Mean inverse distances in the exact ground state of masses 2, 1 and ∞ and charges −1, −1 and 2

In the 3D continuum (ħ = 1), three particles with masses 2, 1 and ∞ and charges −1, −1 and 2 have
H = p₁²/4 + p₂²/2 + 1/r₁₂ − 2/r₁₃ − 2/r₂₃.
E is the bottom of the spectrum, with particle 3 fixed. Bound ⟨1/r₁₂⟩ and ⟨1/r₂₃⟩ in the ground state.

Final and intermediate bounds are rounded outwards (lower ones down, upper ones up), with their coefficients rounded in the safe direction and ⟨r₁₂⟩ up. Percentages come from the printed numbers.

1. A trial state. Any state's mean energy bounds E from above. Put r₁₂ = x + y, r₁₃ = x + z, r₂₃ = y + z, with volume r₁₂r₁₃r₂₃ dx dy dz. For the weight exp(−αx − βy − γz), let Π = αβγ. In units of 1/Π³, the overlap (the integral of 1) is 2(α + β + γ)(αβ + αγ + βγ) − 4Π, and the integral of 1/r₁₂ is 2α²β² + (α + β + γ)Π. By parts, ψ = e^(−F) has ⟨p²⟩ = ⟨∇²F⟩/2. Take ψ = exp(r₁₂/2 − 9r₁₃/2 − 2r₂₃).
ψ² has (α, β, γ) = (8, 3, 13), Π = 312 and overlap 2·24·167 − 4·312 = 6768. 1/r₁₂ gives 2·24² + 7488 = 8640, 1/r₁₃ gives 2·104² + 7488 = 29120 and 1/r₂₃ gives 2·39² + 7488 = 10530.
Then p₁² gives −(1/2)·8640 + (9/2)·29120 = 126720 and p₂² gives −(1/2)·8640 + 2·10530 = 16740. The kinetic energy is (1/4)·126720 + (1/2)·16740 = 40050 and the net attraction is −8640 + 2·29120 + 2·10530 = 70660.
Multiplying the exponents by λ gives ⟨H⟩ ≤ 5.9176λ² − 10.440λ. At λ ≈ 0.8821, E ≤ −10.440²/(4·5.9176) ≤ −4.604. That's below the threshold −4, so a ground state exists.

2. Bazley's bound. Without 1/r₁₂ the ground state is exp(−4r₁₃ − 2r₂₃), at −4 − 2 = −6, and the next level is 3/2 higher. The bare ground state has ⟨r₁₂⟩ = 3/8 + 3/4 − (3·4² + 7·4·2 + 3·2²)/(2·6³) = 185/216, so by Cauchy–Schwarz 1/r₁₂ is at least 1/(185/216) times its projector. That lifts this one state and leaves the next level where it is.
E ≥ −6 + min(1/(185/216), 3/2) = −894/185 ≥ −4.833.

3. Varying the repulsion. The ground state is a trial state for H + s/r₁₂, so a lower bound L on that gives s⟨1/r₁₂⟩ ≥ L + 4.604.
s = −1: L = −6, so ⟨1/r₁₂⟩ ≤ 1.40.
s = −0.5: L = −6 + min((1/2)/0.8565, 3/2) ≥ −5.417, so ⟨1/r₁₂⟩ ≤ 1.63.
s = 0.1: L = −6 + min(1.1/0.8565, 3/2) ≥ −4.716, so ⟨1/r₁₂⟩ ≥ −1.12.
s = 0.2: L = −6 + min(1.2/0.8565, 3/2) ≥ −4.599, so ⟨1/r₁₂⟩ ≥ 0.025.
s = 0.8: L = −6 + min(1.8/0.8565, 3/2) = −4.5, so ⟨1/r₁₂⟩ ≥ 0.13.

4. Varying particle 2's attraction. The same works for H + s/r₂₃. For 1s exponents a and b, ⟨r₁₂⟩ = 3/(2a) + 3/(2b) − (3a² + 7ab + 3b²)/(2(a + b)³).
s = −1: the exponent becomes 3 and ⟨r₁₂⟩ ≤ 0.6433; L = −4 − 3²/2 + min(1/0.6433, 3) ≥ −6.946, so ⟨1/r₂₃⟩ ≤ 2.35.
s = −0.7: the exponent becomes 2.7 and ⟨r₁₂⟩ ≤ 0.6888; L = −4 − 2.7²/2 + min(1/0.6888, 2.73375) ≥ −6.194, so ⟨1/r₂₃⟩ ≤ 2.28.
s = 0.7: the exponent becomes 1.3 and ⟨r₁₂⟩ ≤ 1.229; L = −4 − 1.3²/2 + min(1/1.229, 0.63375) ≥ −4.212, so ⟨1/r₂₃⟩ ≥ 0.56.

5. The virial theorem. The kinetic energy is T = −E ≥ 4.604, and dilating the bare bound −6 limits the attraction to 2√(6T). The repulsion is the attraction less 2T, and that limit falls for T > 3/2, so ⟨1/r₁₂⟩ ≤ 2(√(6·4.604) − 4.604) ≤ 1.31.

Result: 0.13 ≤ ⟨1/r₁₂⟩ ≤ 1.31 and 0.56 ≤ ⟨1/r₂₃⟩ ≤ 2.28. The trial state has 1.13 and 1.37, and the widths are 104% and 126% of those, against 5.0% for the energy. A large basis gives 1.08 and 1.30 (uncertified).

Second case. Three particles with masses 2, 1 and ∞ and charges −1/2, −1 and 2 have
H = p₁²/4 + p₂²/2 + 1/(2r₁₂) − 1/r₁₃ − 2/r₂₃.

1. A trial state. Take ψ = exp(r₁₂/2 − 7r₁₃/2 − 4r₂₃).
ψ² has (α, β, γ) = (6, 7, 15), Π = 630 and overlap 2·28·237 − 4·630 = 10752. 1/r₁₂ gives 2·42² + 17640 = 21168, 1/r₁₃ gives 2·90² + 17640 = 33840 and 1/r₂₃ gives 2·105² + 17640 = 39690.
Then p₁² gives −(1/2)·21168 + (7/2)·33840 = 107856 and p₂² gives −(1/2)·21168 + 4·39690 = 148176. The kinetic energy is (1/4)·107856 + (1/2)·148176 = 101052 and the net attraction is −(1/2)·21168 + 33840 + 2·39690 = 102636.
Multiplying the exponents by λ gives ⟨H⟩ ≤ 9.39844λ² − 9.54575λ. At λ ≈ 0.5078, E ≤ −9.54575²/(4·9.39844) ≤ −2.4238. That's below the threshold −2, so a ground state exists.

2. Bazley's bound. Without 1/(2r₁₂) the ground state is exp(−2r₁₃ − 2r₂₃), at −1 − 2 = −3, and the next level is 3/4 higher. The bare ground state has ⟨r₁₂⟩ = 35/(16·2) = 35/32, so by Cauchy–Schwarz 1/(2r₁₂) is at least (1/2)/(35/32) times its projector.
E ≥ −3 + min((1/2)/(35/32), 3/4) = −89/35 ≥ −2.5429.

3. Varying the repulsion. The ground state is a trial state for H + s/r₁₂, so a lower bound L on that gives s⟨1/r₁₂⟩ ≥ L + 2.4238.
s = −0.5: L = −3, so ⟨1/r₁₂⟩ ≤ 1.16.
s = −0.25: L = −3 + min((1/4)/1.094, 3/4) ≥ −2.7715, so ⟨1/r₁₂⟩ ≤ 1.40.
s = 0.16: L = −3 + min(0.66/1.094, 3/4) ≥ −2.3968, so ⟨1/r₁₂⟩ ≥ 0.168.
s = 0.32: L = −3 + min(0.82/1.094, 3/4) ≥ −2.2505, so ⟨1/r₁₂⟩ ≥ 0.541.
s = 0.7: L = −3 + min(1.2/1.094, 3/4) = −2.25, so ⟨1/r₁₂⟩ ≥ 0.248.

4. Varying particle 2's attraction. The same works for H + s/r₂₃.
s = −1: the exponent becomes 3 and ⟨r₁₂⟩ ≤ 0.926; L = −1 − 3²/2 + min((1/2)/0.926, 0.75) ≥ −4.9601, so ⟨1/r₂₃⟩ ≤ 2.54.
s = −0.5: the exponent becomes 2.5 and ⟨r₁₂⟩ ≤ 0.9893; L = −1 − 2.5²/2 + min((1/2)/0.9893, 0.75) ≥ −3.6196, so ⟨1/r₂₃⟩ ≤ 2.40.
s = 0.5: the exponent becomes 1.5 and ⟨r₁₂⟩ ≤ 1.287; L = −1 − 1.5²/2 + min((1/2)/1.287, 0.75) ≥ −1.7365, so ⟨1/r₂₃⟩ ≥ 1.37.
s = 1: the exponent becomes 1 and ⟨r₁₂⟩ ≤ 1.713; L = −1 − 1²/2 + min((1/2)/1.713, 0.375) ≥ −1.2082, so ⟨1/r₂₃⟩ ≥ 1.21.

5. The virial theorem. The kinetic energy is T = −E ≥ 2.4238, and dilating the bare bound −3 limits the attraction to 2√(3T). The repulsion is the attraction less 2T, and that limit falls for T > 3/4, so ⟨1/r₁₂⟩ ≤ 2(√(3·2.4238) − 2.4238)/(1/2) ≤ 1.10.

Result: 0.541 ≤ ⟨1/r₁₂⟩ ≤ 1.10 and 1.37 ≤ ⟨1/r₂₃⟩ ≤ 2.40. The trial state has 1.000 and 1.87, and the widths are 55.9% and 55.1% of those, against 4.9% for the energy. A large basis gives 1.01 and 1.87 (uncertified).

Third case. Three particles with masses 2, 1 and ∞ and charges −3/4, −1 and 2 have
H = p₁²/4 + p₂²/2 + 3/(4r₁₂) − 3/(2r₁₃) − 2/r₂₃.

1. A trial state. Take ψ = exp(r₁₂/2 − 4r₁₃ − 5r₂₃/2).
ψ² has (α, β, γ) = (7, 4, 13), Π = 364 and overlap 2·24·171 − 4·364 = 6752. 1/r₁₂ gives 2·28² + 8736 = 10304, 1/r₁₃ gives 2·91² + 8736 = 25298 and 1/r₂₃ gives 2·52² + 8736 = 14144.
Then p₁² gives −(1/2)·10304 + 4·25298 = 96040 and p₂² gives −(1/2)·10304 + (5/2)·14144 = 30208. The kinetic energy is (1/4)·96040 + (1/2)·30208 = 39114 and the net attraction is −(3/4)·10304 + (3/2)·25298 + 2·14144 = 58507.
Multiplying the exponents by λ gives ⟨H⟩ ≤ 5.7930λ² − 8.6651λ. At λ ≈ 0.7479, E ≤ −8.6651²/(4·5.7930) ≤ −3.240. That's below the threshold −9/4, so a ground state exists.

2. Bazley's bound. Without 3/(4r₁₂) the ground state is exp(−3r₁₃ − 2r₂₃), at −9/4 − 2 = −17/4, and the next level is 3/2 higher. The bare ground state has ⟨r₁₂⟩ = 3/6 + 3/4 − (3·3² + 7·3·2 + 3·2²)/(2·5³) = 0.926, so by Cauchy–Schwarz 3/(4r₁₂) is at least (3/4)/0.926 times its projector.
E ≥ −17/4 + min((3/4)/0.926, 3/2) = −6371/1852 ≥ −3.441.

3. Varying the repulsion. The ground state is a trial state for H + s/r₁₂, so a lower bound L on that gives s⟨1/r₁₂⟩ ≥ L + 3.240.
s = −0.75: L = −17/4 = −4.25, so ⟨1/r₁₂⟩ ≤ 1.35.
s = −0.375: L = −17/4 + min((3/8)/0.926, 3/2) ≥ −3.846, so ⟨1/r₁₂⟩ ≤ 1.62.
s = 0.25: L = −17/4 + min(1/0.926, 3/2) ≥ −3.171, so ⟨1/r₁₂⟩ ≥ 0.276.
s = 0.55: L = −17/4 + min(1.3/0.926, 3/2) ≥ −2.847, so ⟨1/r₁₂⟩ ≥ 0.714.
s = 1.25: L = −17/4 + min(2/0.926, 3/2) = −2.75, so ⟨1/r₁₂⟩ ≥ 0.392.

4. Varying particle 2's attraction. The same works for H + s/r₂₃.
s = −1: the exponent becomes 3 and ⟨r₁₂⟩ ≤ 0.7292; L = −9/4 − 3²/2 + min((3/4)/0.7292, 1.6875) ≥ −5.722, so ⟨1/r₂₃⟩ ≤ 2.49.
s = −0.6: the exponent becomes 2.6 and ⟨r₁₂⟩ ≤ 0.7869; L = −9/4 − 2.6²/2 + min((3/4)/0.7869, 1.6875) ≥ −4.677, so ⟨1/r₂₃⟩ ≤ 2.40.
s = 0.6: the exponent becomes 1.4 and ⟨r₁₂⟩ ≤ 1.206; L = −9/4 − 1.4²/2 + min((3/4)/1.206, 0.735) ≥ −2.609, so ⟨1/r₂₃⟩ ≥ 1.05.

5. The virial theorem. The kinetic energy is T = −E ≥ 3.240, and dilating the bare bound −17/4 limits the attraction to 2√((17/4)T). The repulsion is the attraction less 2T, and that limit falls for T > 17/16, so ⟨1/r₁₂⟩ ≤ 2(√((17/4)·3.240) − 3.240)/(3/4) ≤ 1.26.

Result: 0.714 ≤ ⟨1/r₁₂⟩ ≤ 1.26 and 1.05 ≤ ⟨1/r₂₃⟩ ≤ 2.40. The trial state has 1.14 and 1.57, and the widths are 47.9% and 86.0% of those, against 6.2% for the energy. A large basis gives 1.16 and 1.62 (uncertified).